A one-dimensional cluster A₂B₂ with contact forces

The real line holds two bosons A of mass 3 and two bosons B of mass 5. H = Σpᵢ²/2mᵢ + Σgᵢⱼδ(xᵢ − xⱼ) over six pairs (ħ = 1), where g(AA) = −1, g(AB) = −3 and g(BB) = −4. Is A₂B₂ stable, and where is the bottom E of its spectrum?

Decimal bounds, including those on the margin of stability, are rounded outwards (lower ones down, upper ones up). Percentages come from the printed bounds.

A pair of reduced mass μ has the cusp exp(−κ|x|), with κ = −μg: κ(AA) = 1 × 3/2 = 3/2, κ(AB) = 3 × 15/8 = 45/8 and κ(BB) = 4 × 5/2 = 10. So A₂ is bound at −½ × 3/2 × 1 = −3/4, AB is bound at −½ × 45/8 × 3 = −135/16 and B₂ is bound at −½ × 10 × 4 = −20.

Hall–Post: the internal kinetic energy is the sum of the pairs' relative ones with weights (mᵢ + mⱼ)/16, and each weight divides that pair's energy. That gives E ≥ −(3/4)/(3/8) − 4 × (135/16)/(1/2) − 20/(5/8) = −203/2 = −101.5000.

Barta: E is at least the least Hψ/ψ of any positive ψ. The product ψ of the six cusps cancels every δ, and decays in each gap at the rate a = Σκ of the pairs spanning it. With vᵢ = −∂ᵢ ln ψ/mᵢ, the four orderings up to reflection have
ordering | a | v | Hψ/ψ = −Σ½mv² | probability
AABB | 51/4, 45/2, 85/4 | −17/4, −13/4, 1/4, 17/4 | −867/32 − 507/32 − 5/32 − 1445/32 = −353/4 | 91/283
ABAB | 51/4, 91/4, 85/4 | −17/4, −2, 1/2, 17/4 | −867/32 − 10 − 3/8 − 1445/32 = −661/8 | 90/283
ABBA | 51/4, 91/4, 51/4 | −17/4, −2, 2, 17/4 | −867/32 − 10 − 10 − 867/32 = −1187/16 | 75/283
BAAB | 85/4, 91/4, 85/4 | −17/4, −1/2, 1/2, 17/4 | −1445/32 − 3/8 − 3/8 − 1445/32 = −1457/16 | 27/283
The least value, in BAAB, proves E ≥ −1457/16 = −91.0625. The probabilities go as 1/Πa, halved for ABBA and BAAB with no separate mirror image, and averaging gives E ≤ −93959/1132 ≤ −83.0026.

The v need not be a gradient. Squaring ∂ᵢ + mᵢvᵢ proves E ≥ −max Σ½mv² whenever the separation speeds of two neighbours, before and after their exchange, add up to at least −2g: 2 for AA, 6 for AB and 8 for BB. The optimum rounds to this, with v reversed and negated in mirror images.
ordering | v | Σ½mv²
AABB | −4.11, −3.11, 0.16, 4.16 | 83.1743
ABAB | −4.41, −1.97, 0.76, 4.17 | 83.21305
ABBA | −4.59, −2, 2, 4.59 | 83.2043
BAAB | −4.06, −0.5, 0.5, 4.06 | 83.168
In AABB, for instance, AA has 2 × 1 = 2, AB has 3.27 + 2.73 = 6 with ABAB and BB has 2 × 4 = 8. Hence E ≥ −83.21305.

For an upper bound, let the rate in a gap depend freely on the two groups that it separates: a = 13.1 for A–AB₂, 20.9 for B–A₂B, 22.2 for A₂–B₂ and 23 for AB–AB.
ordering | probability | v | Σ½mv² | contacts Σga
AABB | 0.3292 | −131/30, −91/30, 0.26, 4.18 | 86.25 | −13.1 − 66.6 − 83.6 = −163.3
ABAB | 0.3177 | −131/30, −1.98, 0.7, 4.18 | 82.82 | −39.3 − 69 − 62.7 = −171
ABBA | 0.2535 | −131/30, −1.98, 1.98, 131/30 | 76.81 | −39.3 − 92 − 39.3 = −170.6
BAAB | 0.0996 | −4.18, −0.7, 0.7, 4.18 | 88.83 | −62.7 − 23 − 62.7 = −148.4
The unrounded entries give E ≤ −83.0892, and sums of 3, 8 and 24 such functions, with identical particles told apart and then symmetrized, give −83.1159, −83.1285 and −83.1313 (0.64 s).

Against E ≤ −83.1313, relative gaps are 22% for Hall–Post, 9.5% for Barta and 0.074% for the unrounded v, whose bound is −83.1931 (10 ms). Uncertified, the optimum's multipliers (and the trial state) give probability 0.339 (0.334) to AABB, 0.317 (0.319) to ABAB and 0.240 (0.248) to ABBA, the trial state's three likeliest orderings, while ⟨δ⟩ is 6.43 (6.53) for AA, 9.07 (9.07) for AB and 12.76 (12.74) for BB.

The same bound on the fragments gives thresholds of at least −47.7966 for A + AB₂, at least −21.0043 for B + A₂B, −83/4 for A₂ + B₂ and −135/8 for AB + AB. So A₂B₂ is stable, by at least 35.3347, or about 43% of |E|.